Cluster expansion of a lattice gas on the star lattice: how to share the energy among clusters

The infinite star lattice has sites (0,−5), (−5,0), (5,0), (3,1), (1,3), (0,5), repeated with periods (4,4) and (−4,8), with metric R² = x² + xy + y². Each site has an occupation n = 0 or 1, and H = Σ V nᵢnⱼ + Σ W nᵢnⱼnₖ − Σ μ nᵢ, counting each pair once, with couplings labelled by symmetry class. W₁ acts on every image of the equilateral triangle (4,−1), (5,0), (3,1) (1/3 per site). W₂ acts on every image of the triangle (5,0), (3,1), (1,3) (2 per site).

class | R² | example | pairs per site
1 | 3 | (5,0) to (3,1) | 1
2 | 4 | (3,1) to (1,3) | 1/2
4 | 25 | (5,0) to (0,5) | 1

Bound the ground-state energy per site, E₀, for (V₁, V₂, V₄, W₁, W₂, μ) = (3, 1, 2, −1, 1, 10), (5, −2, −1, 1, 1, 12) and (10, 2, 1, 3, −1, 20).

With spatial averages θ = ⟨n⟩, P = ⟨nᵢnⱼ⟩ and T = ⟨nᵢnⱼnₖ⟩, the energy per site is E = V₁P₁ + (1/2)V₂P₂ + V₄P₄ + (1/3)W₁T₁ + 2W₂T₂ − μθ. If a cluster's energy ε averages to E over its symmetry images, then E₀ ≥ min ε. Equal shares divide each coefficient by the number of such terms in the cluster. Optimized shares, from a linear program, move weight between terms that are congruent under the lattice's symmetries. Consistent marginals also allow differences of congruent products that are not in H, which average to zero too. Every bound is checked exactly on all states. The clusters need not be nested, and a site's letter also stands for its value.

sites | cluster | terms in θ, P₁, P₂, P₄, T₁, T₂ | states up to symmetry
6 | a (4,−1), b (5,0), c (3,1), d (1,3), e (−1,4), f (0,5) | 6, 6, 1, 2, 2, 4 | 24
7 | a (4,−1), b (5,0), c (7,0), d (3,1), e (8,1), f (1,3), g (0,5) | 7, 5, 2, 2, 1, 6 | 72
9 | a (4,−1), b (9,−1), c (5,0), d (7,0), e (3,1), f (8,1), g (1,3), k (−1,4), l (0,5) | 9, 9, 2, 4, 3, 8 | 272
12 | a (5,−5), b (3,−4), c (4,−3), d (4,−1), e (9,−1), f (5,0), g (7,0), k (3,1), l (8,1), m (1,3), o (−1,4), p (0,5) | 12, 12, 3, 6, 4, 12 | 752

The 6-site cluster can be checked by hand. The table below lists its states up to symmetry, with their sums of the terms in θ, P₁, P₂, P₄, T₁, T₂, and their energies.
For (3, 1, 2, −1, 1, 10), equal shares for (θ, P₁, P₂, P₄, T₁, T₂) are (−5/3, 1/2, 1/2, 1, −1/6, 1/2), which gives ε₁ ≥ −14/3. Adding (1/6)(a + b + e + f) − (1/3)(c + d), which averages to 0, gives ε₁′ ≥ −9/2.
For (5, −2, −1, 1, 1, 12), equal shares are (−2, 5/6, −1, −1/2, 1/6, 1/2), which gives ε₂ ≥ −15/2. Adding (1/6)(a + b + e + f) − (1/3)(c + d), which averages to 0, gives ε₂′ ≥ −43/6.
For (10, 2, 1, 3, −1, 20), equal shares are (−10/3, 5/3, 1, 1/2, 1/2, −1/2), which gives ε₃ ≥ −10. Adding −(1/6)(a + b + e + f) + (1/3)(c + d), which averages to 0, gives ε₃′ ≥ −29/3.

abcdef | sums of its terms | 6ε₁ | 6ε₁′ | 6ε₂ | 6ε₂′ | 6ε₃ | 6ε₃′
000000 | 0, 0, 0, 0, 0, 0 | 0 | 0 | 0 | 0 | 0 | 0
000001 | 1, 0, 0, 0, 0, 0 | −10 | −9 | −12 | −11 | −20 | −21
000011 | 2, 1, 0, 0, 0, 0 | −17 | −15 | −19 | −17 | −30 | −32
000100 | 1, 0, 0, 0, 0, 0 | −10 | −12 | −12 | −14 | −20 | −18
000101 | 2, 1, 0, 0, 0, 0 | −17 | −18 | −19 | −20 | −30 | −29
000111 | 3, 3, 0, 0, 1, 0 | −22 | −22 | −20 | −20 | −27 | −27
001001 | 2, 0, 0, 0, 0, 0 | −20 | −21 | −24 | −25 | −40 | −39
001011 | 3, 1, 0, 0, 0, 0 | −27 | −27 | −31 | −31 | −50 | −50
001100 | 2, 0, 1, 0, 0, 0 | −17 | −21 | −30 | −34 | −34 | −30
001101 | 3, 1, 1, 0, 0, 1 | −21 | −24 | −34 | −37 | −47 | −44
001111 | 4, 3, 1, 0, 1, 2 | −23 | −25 | −32 | −34 | −47 | −45
010001 | 2, 0, 0, 1, 0, 0 | −14 | −12 | −27 | −25 | −37 | −39
010010 | 2, 0, 0, 0, 0, 0 | −20 | −18 | −24 | −22 | −40 | −42
010011 | 3, 1, 0, 1, 0, 0 | −21 | −18 | −34 | −31 | −47 | −50
010101 | 3, 1, 0, 1, 0, 0 | −21 | −21 | −34 | −34 | −47 | −47
010110 | 3, 1, 0, 0, 0, 0 | −27 | −27 | −31 | −31 | −50 | −50
010111 | 4, 3, 0, 1, 1, 0 | −26 | −25 | −35 | −34 | −44 | −45
011011 | 4, 2, 0, 1, 0, 0 | −28 | −27 | −41 | −40 | −57 | −58
011101 | 4, 2, 1, 1, 0, 2 | −19 | −21 | −41 | −43 | −57 | −55
011110 | 4, 2, 1, 0, 0, 2 | −25 | −27 | −38 | −40 | −60 | −58
011111 | 5, 4, 1, 1, 1, 3 | −21 | −22 | −39 | −40 | −57 | −56
110011 | 4, 2, 0, 2, 0, 0 | −22 | −18 | −44 | −40 | −54 | −58
110111 | 5, 4, 0, 2, 1, 0 | −27 | −25 | −45 | −43 | −51 | −53
111111 | 6, 6, 1, 2, 2, 4 | −17 | −17 | −40 | −40 | −54 | −54

For (3, 1, 2, −1, 1, 10), take vacancies only where 3x + y ≡ 1, 7 mod 8 (12-site cell). Its moments (θ, P₁, P₂, P₄, T₁, T₂) are (2/3, 1/3, 1/3, 1/3, 0, 1/6), so E₀ ≤ −9/2. The table gives a lowest state of each cluster under equal shares, and its lower bounds. Gaps, in brackets, are relative to the ordering energy (a uniformly random configuration’s energy minus this one’s), −41/12 + 9/2 = 13/12. Consistent marginals gain nothing over optimized shares on these clusters.

sites | lowest state | equal | optimized
6 | 011011 | −14/3 (15%) | −9/2
7 | 1010111 | −208/35 (133%) | −9/2
9 | 110101111 | −5 (46%) | −9/2
12 | 111010101111 | −11/2 (92%) | −9/2

So E₀ = −9/2. On 6 sites equal shares pick 011011, which, averaged over the cluster's symmetries, gives ⟨c⟩ = 1/2 but ⟨a⟩ = 3/4, although these are congruent.

For (5, −2, −1, 1, 1, 12), take vacancies only at (−1,−3), (4,−3), (7,0), (−4,3), (1,3), (1,8), with periods (8,8), (−8,16) (24-site cell). Its moments are (3/4, 1/2, 1/2, 3/4, 1/4, 1/4), so E₀ ≤ −43/6. Gaps, in brackets, are relative to the ordering energy, −119/24 + 43/6 = 53/24. Consistent marginals gain nothing over optimized shares on these clusters.

sites | lowest state | equal | optimized
6 | 110111 | −15/2 (15%) | −43/6
7 | 0111111 | −167/21 (36%) | −43/6
9 | 111011011 | −67/9 (13%) | −43/6
12 | 110111011011 | −89/12 (11%) | −43/6

So E₀ = −43/6.

For (10, 2, 1, 3, −1, 20), take vacancies only where y ≡ 0 mod 2 (6-site cell). Its moments are (2/3, 1/3, 2/3, 1/3, 0, 1/3), so E₀ ≤ −29/3. Gaps, in brackets, are relative to the ordering energy, −57/8 + 29/3 = 61/24. Consistent marginals gain nothing over optimized shares on these clusters.

sites | lowest state | equal | optimized
6 | 011110 | −10 (13%) | −29/3
7 | 1011111 | −227/21 (45%) | −29/3
9 | 011110110 | −10 (13%) | −29/3
12 | 011011110110 | −59/6 (6.6%) | −29/3

So E₀ = −29/3.

The linear programs for the two largest clusters took 0.1 s on 9 sites and 0.2 s on 12 sites.